Positive operators on three qubits: is AB + BA ≥ 0?

X, Y, Z are Pauli matrices, and a string is a product of them. Show that A and B are nonnegative, and decide whether AB + BA ≥ 0, as it would be for numbers.
  (a) A = 5 − 2Z₂ + 4Y₁Y₂; B = 7 + 3X₁Z₂ − 3X₁X₃ + X₂Z₃
  (b) A = 4 + 2Z₂ − 3Y₁Y₂; B = 6 − 2X₁Z₂ − X₁X₃ + 4X₂Z₃
  (c) A = 4 + 3Z₂ − 2Y₁Y₂; B = 5 − 2X₁Z₂ + X₁X₃ − 2X₂Z₃
  (d) A = 3 + Z₂ − 2Y₁Y₂; B = 8 + 4X₁Z₂ − 2X₁X₃ − 4X₂Z₃

Bounds are rounded outwards (lower ones down, upper ones up).

(a) A sum Σ aP of mutually anticommuting strings squares to Σ a², so it is at least −√(Σ a²). Splitting the terms into such groups,
  −2Z₂ + 4Y₁Y₂ ≥ −√(4 + 16) = −2√5
and A ≥ 5 − 2√5 ≥ 0.52. Likewise
  −3X₁X₃ + X₂Z₃ ≥ −√(9 + 1) = −√10
  3X₁Z₂ ≥ −3
and B ≥ 4 − √10 ≥ 0.83. If A and B commuted, that would settle it. But AB − BA = −4iY₂Z₃ + 24iZ₁Y₂X₃ − 8iY₁Z₂Z₃.

Anticommuting pairs drop out of the symmetric product: AB + BA = 70 − 12X₁ + 12X₁Z₂X₃ − 28Z₂ + 24Z₁X₂ + 56Y₁Y₂ + 30X₁Z₂ − 30X₁X₃ + 10X₂Z₃. The question is whether M = AB + BA = 70 + 2H is nonnegative, where H = −6X₁ + 6X₁Z₂X₃ − 14Z₂ + 12Z₁X₂ + 28Y₁Y₂ + 15X₁Z₂ − 15X₁X₃ + 5X₂Z₃.

Take the state (unnormalized, with Z = 1 on ↑):
  2|↑↑↑⟩ + 4|↑↑↓⟩ + 5|↑↓↑⟩ + 4|↑↓↓⟩ − 4|↓↑↑⟩ − 2|↓↑↓⟩ + 4|↓↓↑⟩ + 5|↓↓↓⟩ on sites 1, 2 and 3, with ⟨X₁⟩ = 24/61, ⟨Z₂⟩ = −21/61, ⟨X₁Z₂⟩ = ⟨Y₁Y₂⟩ = −56/61, ⟨X₁X₃⟩ = 21/61, ⟨Z₁X₂⟩ = 52/61, ⟨X₂Z₃⟩ = −12/61, ⟨X₁Z₂X₃⟩ = −1
This gives ⟨H⟩ = −6·(24/61) + 6·(−1) − 14·(−21/61) + 12·(52/61) + 28·(−56/61) + 15·(−56/61) − 15·(21/61) + 5·(−12/61) = −2375/61 ≤ −38.9344. Then ⟨M⟩ = 70 + 2·(−2375/61) = −480/61 ≤ −7.8688, so the inequality is false. M's least eigenvalue (uncertified) is about −7.950.

(b) Grouping the terms,
  2Z₂ − 3Y₁Y₂ ≥ −√(4 + 9) = −√13
and A ≥ 4 − √13 ≥ 0.39. Likewise
  −2X₁Z₂ + 4X₂Z₃ ≥ −√(4 + 16) = −2√5
  −X₁X₃ ≥ −1
and B ≥ 5 − 2√5 ≥ 0.52. But AB − BA = 16iY₂Z₃ − 6iZ₁Y₂X₃ + 24iY₁Z₂Z₃.

Now AB + BA = 48 − 8X₁ − 4X₁Z₂X₃ + 24Z₂ + 12Z₁X₂ − 36Y₁Y₂ − 16X₁Z₂ − 8X₁X₃ + 32X₂Z₃. The question is whether M = AB + BA = 48 + 4H is nonnegative, where H = −2X₁ − X₁Z₂X₃ + 6Z₂ + 3Z₁X₂ − 9Y₁Y₂ − 4X₁Z₂ − 2X₁X₃ + 8X₂Z₃.

Take the state:
  6|↑↑↑⟩ + |↑↑↓⟩ − 5|↑↓↑⟩ + 5|↑↓↓⟩ + |↓↑↑⟩ + 6|↓↑↓⟩ − 5|↓↓↑⟩ + 5|↓↓↓⟩ on sites 1, 2 and 3, with ⟨X₁⟩ = 62/87, ⟨Z₂⟩ = ⟨X₁X₃⟩ = −13/87, ⟨X₁Z₂⟩ = −38/87, ⟨Y₁Y₂⟩ = 50/87, ⟨Z₁X₂⟩ = −50/87, ⟨X₂Z₃⟩ = −70/87, ⟨X₁Z₂X₃⟩ = 1
This gives ⟨H⟩ = −2·(62/87) − 1 + 6·(−13/87) + 3·(−50/87) − 9·(50/87) − 4·(−38/87) − 2·(−13/87) + 8·(−70/87) = −1271/87 ≤ −14.6091. Then ⟨M⟩ = 48 + 4·(−1271/87) = −908/87 ≤ −10.4367, so the inequality is false. M's least eigenvalue is about −10.450.

(c) Grouping the terms,
  3Z₂ − 2Y₁Y₂ ≥ −√(9 + 4) = −√13
and A ≥ 4 − √13 ≥ 0.39. Likewise
  −2X₁Z₂ − 2X₂Z₃ ≥ −√(4 + 4) = −2√2
  X₁X₃ ≥ −1
and B ≥ 4 − 2√2 ≥ 1.17. But AB − BA = −12iY₂Z₃ + 4iZ₁Y₂X₃ − 8iY₁Z₂Z₃.

Now AB + BA = 40 − 12X₁ + 6X₁Z₂X₃ + 30Z₂ + 8Z₁X₂ − 20Y₁Y₂ − 16X₁Z₂ + 8X₁X₃ − 16X₂Z₃. The question is whether M = AB + BA = 40 + 2H is nonnegative, where H = −6X₁ + 3X₁Z₂X₃ + 15Z₂ + 4Z₁X₂ − 10Y₁Y₂ − 8X₁Z₂ + 4X₁X₃ − 8X₂Z₃.

Take the state:
  |↑↑↑⟩ − 2|↑↑↓⟩ + 3|↑↓↑⟩ + |↑↓↓⟩ + 2|↓↑↑⟩ − |↓↑↓⟩ + |↓↓↑⟩ + 3|↓↓↓⟩ on sites 1, 2 and 3, with ⟨X₁⟩ = ⟨Y₁Y₂⟩ = ⟨X₂Z₃⟩ = 2/3, ⟨Z₂⟩ = −1/3, ⟨X₁Z₂⟩ = −2/15, ⟨X₁X₃⟩ = 1/3, ⟨Z₁X₂⟩ = 2/15, ⟨X₁Z₂X₃⟩ = −1
This gives ⟨H⟩ = −6·(2/3) + 3·(−1) + 15·(−1/3) + 4·(2/15) − 10·(2/3) − 8·(−2/15) + 4·(1/3) − 8·(2/3) = −316/15 ≤ −21.0666. Then ⟨M⟩ = 40 + 2·(−316/15) = −32/15 ≤ −2.1333, so the inequality is false. M's least eigenvalue is about −2.155.

(d) Grouping the terms,
  Z₂ − 2Y₁Y₂ ≥ −√(1 + 4) = −√5
and A ≥ 3 − √5 ≥ 0.76. Likewise
  4X₁Z₂ − 4X₂Z₃ ≥ −√(16 + 16) = −4√2
  −2X₁X₃ ≥ −2
and B ≥ 6 − 4√2 ≥ 0.34. But AB − BA = −8iY₂Z₃ − 8iZ₁Y₂X₃ − 16iY₁Z₂Z₃.

Now AB + BA = 48 + 8X₁ − 4X₁Z₂X₃ + 16Z₂ − 16Z₁X₂ − 32Y₁Y₂ + 24X₁Z₂ − 12X₁X₃ − 24X₂Z₃. The question is whether M = AB + BA = 48 + 4H is nonnegative, where H = 2X₁ − X₁Z₂X₃ + 4Z₂ − 4Z₁X₂ − 8Y₁Y₂ + 6X₁Z₂ − 3X₁X₃ − 6X₂Z₃.

Take the state:
  5|↑↑↑⟩ − 3|↑↑↓⟩ + |↑↓↑⟩ + 4|↑↓↓⟩ − 3|↓↑↑⟩ + 5|↓↑↓⟩ − 4|↓↓↑⟩ − |↓↓↓⟩ on sites 1, 2 and 3, with ⟨X₁⟩ = −38/51, ⟨Z₂⟩ = ⟨X₁X₃⟩ = 1/3, ⟨X₁Z₂⟩ = −22/51, ⟨Y₁Y₂⟩ = ⟨X₂Z₃⟩ = 2/3, ⟨Z₁X₂⟩ = −14/51, ⟨X₁Z₂X₃⟩ = 1
This gives ⟨H⟩ = 2·(−38/51) − 1 + 4·(1/3) − 4·(−14/51) − 8·(2/3) + 6·(−22/51) − 3·(1/3) − 6·(2/3) = −662/51 ≤ −12.9803. Then ⟨M⟩ = 48 + 4·(−662/51) = −200/51 ≤ −3.9215, so the inequality is false. M's least eigenvalue is about −3.964.